Driven two-photon Jaynes–Cummings model: lowest level of a sector

A doublet (σz = ±1, σ₊ = σ₋† = |↑⟩⟨↓|) couples to an untruncated oscillator a. In units of a's quantum,
H = a†a + 1.5σz + 0.25(a²σ₊ + a†²σ₋) + 1.5(σ₊ + σ₋).
Enclose the lowest energy E among the states that H connects to |0,↓⟩ (no quanta).

Bounds are rounded outwards (lower ones down, upper ones up). Gaps, misses and percentage errors come from the printed numbers.

a²σ₊ annihilates |0,↓⟩, and σ₊ and a†²σ₋ alternately generate |0,↓⟩, |0,↑⟩, |2,↓⟩, |2,↑⟩, |4,↓⟩, …. In this chain d(n) = ⟨n|H|n⟩ and β(n) = ⟨n−1|H|n⟩², counting sites from 0.
|2j,↓⟩: d(2j) = 2j − 1.5, β(2j) = 0.0625(2j)(2j−1).
|2j,↑⟩: d(2j+1) = 2j + 1.5, β(2j+1) = 2.25.
Thus d = −1.5, 1.5, 0.5, 3.5, 2.5, 5.5, 4.5, 7.5, … and β = 0, 2.25, 0.125, 2.25, 0.75, 2.25, 1.875, 2.25, ….

For any weight q > 0, a link can lower the energy by at most qψ(n)² + (β/q)ψ(n−1)², by a completed square. So H ≥ diag R, with R(n) = d(n) − q(n) − β(n+1)/q(n+1) and q(0) = 0. The weights q(2j) = 2j and q(2j+1) = 3 give
R(2j) = 2j − 1.5 − 2j − 0.75 = −2.25,
R(2j+1) = 2j + 1.5 − 3 − 0.0625(2j+1) = 1.875j − 1.5625.
So R = −2.25, −1.5625, −2.25, 0.3125, −2.25, … and E ≥ R(0) = −2.25.

Now keep sites 0 to 3 exact. For the tail, q(2j) = 0.625(2j) and q(2j+1) = 5 give
R(2j) = 2j − 1.5 − 0.625(2j) − 0.45 = 0.75j − 1.95,
R(2j+1) = 2j + 1.5 − 5 − 0.1(2j+1) = 1.8j − 3.6.
Beyond site 3, R(n) ≥ R(4) = −0.45 ≥ x = −2.131, so there the pivots of H − x, eliminated inwards by p(n) = d(n) − x − β(n+1)/p(n+1), are at least q(n). From q(4) = 2.5, rounding down:
p(3): 5.631 − 0.75/2.5 → 5.331
p(2): 2.631 − 2.25/5.331 → 2.208
p(1): 3.631 − 0.125/2.208 → 3.574
p(0): 0.631 − 2.25/3.574 → 0.001
All are positive, so E ≥ −2.131. The state ψ = (50, −21, 3, −1) has Σψ² = 2951 and Σdψ² = −3750 + 661.5 + 4.5 + 3.5 = −3080.5, and the links subtract 2(1050√2.25 + 63√0.125 + 3√2.25) ≥ 3203.5, so ⟨H⟩ ≤ (−3080.5 − 3203.5)/2951 ≤ −2.129.

The coupling lowers the level by S = d(0) − E ≈ 0.630. Each row is a separate certificate, whose pivots keep more digits than the worked ones.
last site kept | lower (pivots) | upper (chain cut there) | gap/S | time
1 | −2.137 | −2.121 | 0.025 | 2 ms
2 | −2.1299 | −2.1283 | 0.0025 | 2 ms
3 | −2.129709 | −2.129622 | 1.4e-4 | 2 ms
4 | −2.1296726 | −2.1296675 | 8.1e-6 | 3 ms
5 | −2.12967090 | −2.12967066 | 3.8e-7 | 4 ms
6 | −2.129670802 | −2.129670791 | 1.7e-8 | 3 ms

The bound −2.25 misses by 19% of S, of which 86% is ⟨R⟩ − R(0) and 14% the dropped squares. Uncertified, ⟨a†a⟩ ≈ 0.00821 and ⟨σz⟩ ≈ −0.701.

Second-order perturbation theory about site 0 gives −1.5 − 2.25/3 ≈ −2.250, which is too low by 19% of S. Fourth order adds (2.25/3²)(2.25/3 − 0.125/2) ≈ 0.172, and the sum, −2.078, is too high by 8.2% of S.

With the couplings scaled by λ, new round weights, and the miss and S taken from each row's upper bound:
λ | bound from the least R | E | its miss/S
0.25 | −1.5563 | [−1.5463, −1.5462] | 22%
0.5 | −1.68750 | [−1.67786, −1.67785] | 5.4%
1.5 | −3.188 | [−2.732, −2.731] | 37%
2 | −3.750 | [−3.412, −3.411] | 18%
3 | −5.063 | [−4.902, −4.901] | 4.8%